Weighted clusters for the transverse-field Ising antiferromagnet on the floret pentagonal lattice, J = (1, 1, 1), h = 1.5

Spins 1/2 with Pauli matrices X, Y, Z sit on the infinite floret pentagonal lattice (the dual of the tiling 3⁴.6). Its 2D cell has nine sites (A, B1 to B6, C1, C2), and B2(0,−1) is B2 shifted by (0,−1) cells. Each cell's 15 bonds form three symmetry classes:
class 1, J₁ = 1: A–B1, A–B2(0,−1), A–B3, A–B4, A–B5(1,0), A–B6 (making six-arm stars)
class 2, J₂ = 1: B1–B2, B3–B4(−1,−1), B5–B6 (making dimers)
class 3, J₃ = 1: B1–C1, B2–C2, B3–C1(0,−1), B4–C2, B5–C1, B6–C2(−1,−1) (making three-arm stars)
H = Σ J ZᵢZⱼ − h Σ Xᵢ counts each bond once, with h = 1.5. Bound the ground-state energy per site, e.

Bounds are rounded outwards (lower ones down, upper ones up), and a tiny safety margin can shift even round values. Gaps and percentages come from the printed numbers.

Let z₁, z₂, z₃ be the means of ⟨ZZ⟩ over each class and x(A), x(B), x(C) those of ⟨X⟩ over each letter's sites. Then e = (2/3)z₁ + (1/3)z₂ + (2/3)z₃ − (1/6)x(A) − x(B) − (1/3)x(C). A site's X term anticommutes with its half of its bonds, of norm 3 at an A site, 1.5 at a B site and 1.5 at a C site. Their squares add, so e ≥ −(1/9)√(1.5² + 3²) − (2/3)√(1.5² + 1.5²) − (2/9)√(1.5² + 1.5²) ≥ −2.2583.

Any state bounds e from above. These repeat a unit along the given cell vectors, perhaps with commuting or disjoint gates on top, so that interval arithmetic can evaluate them on the infinite lattice.
optimized unit | repeated by | e ≤
18 unentangled spins | (1,2) (1,0) | −1.6609
18 spins with 30 commuting gates exp(−iθSᶻSᶻ), one a bond, in local axes | (1,2) (1,0) | −1.7414
one 11-site and one 7-site cluster | (1,2) (1,0) | −1.7241
one 15-site and one 12-site cluster joined by two 4-site, four 3-site and one 2-site gate | (1,2) (1,−1) | −1.7642

For Anderson's cluster bound, spread one cell's total couplings, 6 for z₁, 3 for z₂, 6 for z₃, −1.5 for x(A), −9 for x(B) and −3 for x(C), over the matching terms in a cluster, to make an operator W. Averaged over its symmetry copies, ⟨W⟩ = 9e in the ground state, so e ≥ λ/9 for its lowest eigenvalue λ. The weights can be tuned, and other terms added with weights that cancel over equivalent places, since neither changes that average. These are four of 34 clusters tried with tuned weights, each the best trade-off of bound and simplicity in its size range, except IV, picked as a weaker contrast:
I, B1 with its three neighbours and two further sites: B1, C1, B2, A, B3(0,1), A(0,1)
II, a class-2 bond with its four neighbours and two further sites: B1, B2, C1, C2, A, A(0,1), B4, B3(0,1)
III, C1 with its three neighbours and six further sites: C1, B1, B5, B3(0,1), B2, B6, B4(−1,0), A, A(−1,0), A(0,1)
IV, A with its six neighbours and four further sites: A, B1, B2(0,−1), B3, B4, B5(1,0), B6, B5, C1, B6(1,0), C2(0,−1)

The table has certified lower bounds on e, with the number of free weights in brackets. The gap is from a row's best bound to the best trial state's energy, relative to that energy's magnitude, 1.7642.
cluster | sites | bonds by class | equal weights | tuned weights | added pair terms | added three-site terms | gap | seconds
I | 6 | 3+1+2 | −1.9183 | −1.8963 (6) | −1.8435 (18) | −1.8430 (39) | 4.5% | 0.3
II | 8 | 4+1+4 | −1.8978 | −1.8705 (3) | −1.8411 (10) | −1.8411 (17) | 4.4% | 0.4
III | 10 | 6+3+3 | −1.8619 | −1.8470 (2) | −1.8221 (7) | −1.8219 (21) | 3.3% | 1
IV | 11 | 6+2+4 | −1.9152 | −1.8860 (6) | −1.8721 (30) | not run | 6.1% | 2
On III, tuned weights close 15% of the gap from −1.8619, added pair terms 25% and added three-site terms 0.20%. The 10 sites of III beat the 11 of IV by 0.0502.

Number the sites of III from 1 to 10. Each row's terms share its weight evenly.
for | terms | equal weight | mean in a ground state of that W | tuned weight
z₁ | 2–8, 3–9, 4–10 | 3 | −0.443 | 3.8
z₁ | 5–10, 6–8, 7–9 | 3 | −0.364 | 2.2
z₂ | 2–5, 3–6, 4–7 | 3 | −0.279 | 3
z₃ | 1–2, 1–3, 1–4 | 6 | −0.472 | 6
x(A) | 8, 9, 10 | −1.5 | 0.810 | −1.5
x(B) | 2, 3, 4 | −4.5 | 0.746 | −7.1
x(B) | 5, 6, 7 | −4.5 | 0.873 | −1.9
x(C) | 1 | −3 | 0.724 | −3
Equal weights let x(B) be 0.746 on site 2 but 0.873 on the equivalent site 5. Tuning gives these two terms the weights −2.4 and −0.63, and both means become 0.797 in a mixture of the tuned W's lowest states. With these rounded weights, interval Cholesky factorization proves W ≥ −16.6227, so e ≥ −1.8470.

That optimum still tells apart operators that the lattice makes equivalent. Added terms equalize the set below, the best of up to four tried, using one of the five further free weights.
added terms | mean beforehand | weight
Z₃Z₈, Z₄Z₉, Z₂Z₁₀ | 0.067 | −1.3
Z₅Z₈, Z₆Z₉, Z₇Z₁₀ | 0.324 | 1.3
The eight earlier weights are now 5.3, 0.7, 3, 6, −1.5, −9, 0, −3. With this rounding, W ≥ −16.4055, so e ≥ −1.8229, a gain of 0.0241. The table's −1.8221 comes from a separate certificate, with all seven free weights tuned to seven decimals.

The best lower bound is the table's entry for III with added three-site terms, whose certificate isn't printed. So −1.8219 ≤ e ≤ −1.7642, which is 0.1033 to 0.1610 below the unentangled state's −1.6609. Diagonalizing 9 sites with periods (1,0) (0,1) gives an uncertified −1.7636, which the upper bound rules out for the infinite lattice.
uncertified mean | optimum of cluster III | best trial state | difference × coefficient in e
z₁ | −0.4315 | −0.3390 | 0.0617
z₂ | −0.3458 | −0.3086 | 0.0124
z₃ | −0.2943 | −0.2753 | 0.0127
x(A) | 0.7811 | 0.6915 | 0.0149
x(B) | 0.8081 | 0.8457 | −0.0376
x(C) | 0.8531 | 0.8730 | −0.0066
The last column adds up to 0.0575, which differs from cluster III's gap of 0.0577 owing to rounding.

Retuning cluster III, without added terms, at other values of h gives these bounds, beside some of its uncertified means:
h | e ≥ | x(A) | x(B) | x(C)
0 | −1.0001 | −0.02 | −0.003 | 0.00
0.5 | −1.1847 | 0.47 | 0.52 | 0.41
1 | −1.4778 | 0.64 | 0.68 | 0.66
2 | −2.2650 | 0.84 | 0.87 | 0.88
2.5 | −2.7117 | 0.89 | 0.91 | 0.93
3.5 | −3.6493 | 0.94 | 0.95 | 0.96
Used as a trial state at another h, the original ground state has energy e + (−(1/9)x(A) − (2/3)x(B) − (2/9)x(C))(h − 1.5), which can't be below that row's bound. Since e ≤ −1.7642, h = 3.5 gives (1/9)x(A) + (2/3)x(B) + (2/9)x(C) ≤ (−3.6493 + 1.7642)/(−2) ≤ 0.943 and h = 0.5 gives (1/9)x(A) + (2/3)x(B) + (2/9)x(C) ≥ (−1.1847 + 1.7642)/1 ≥ 0.579.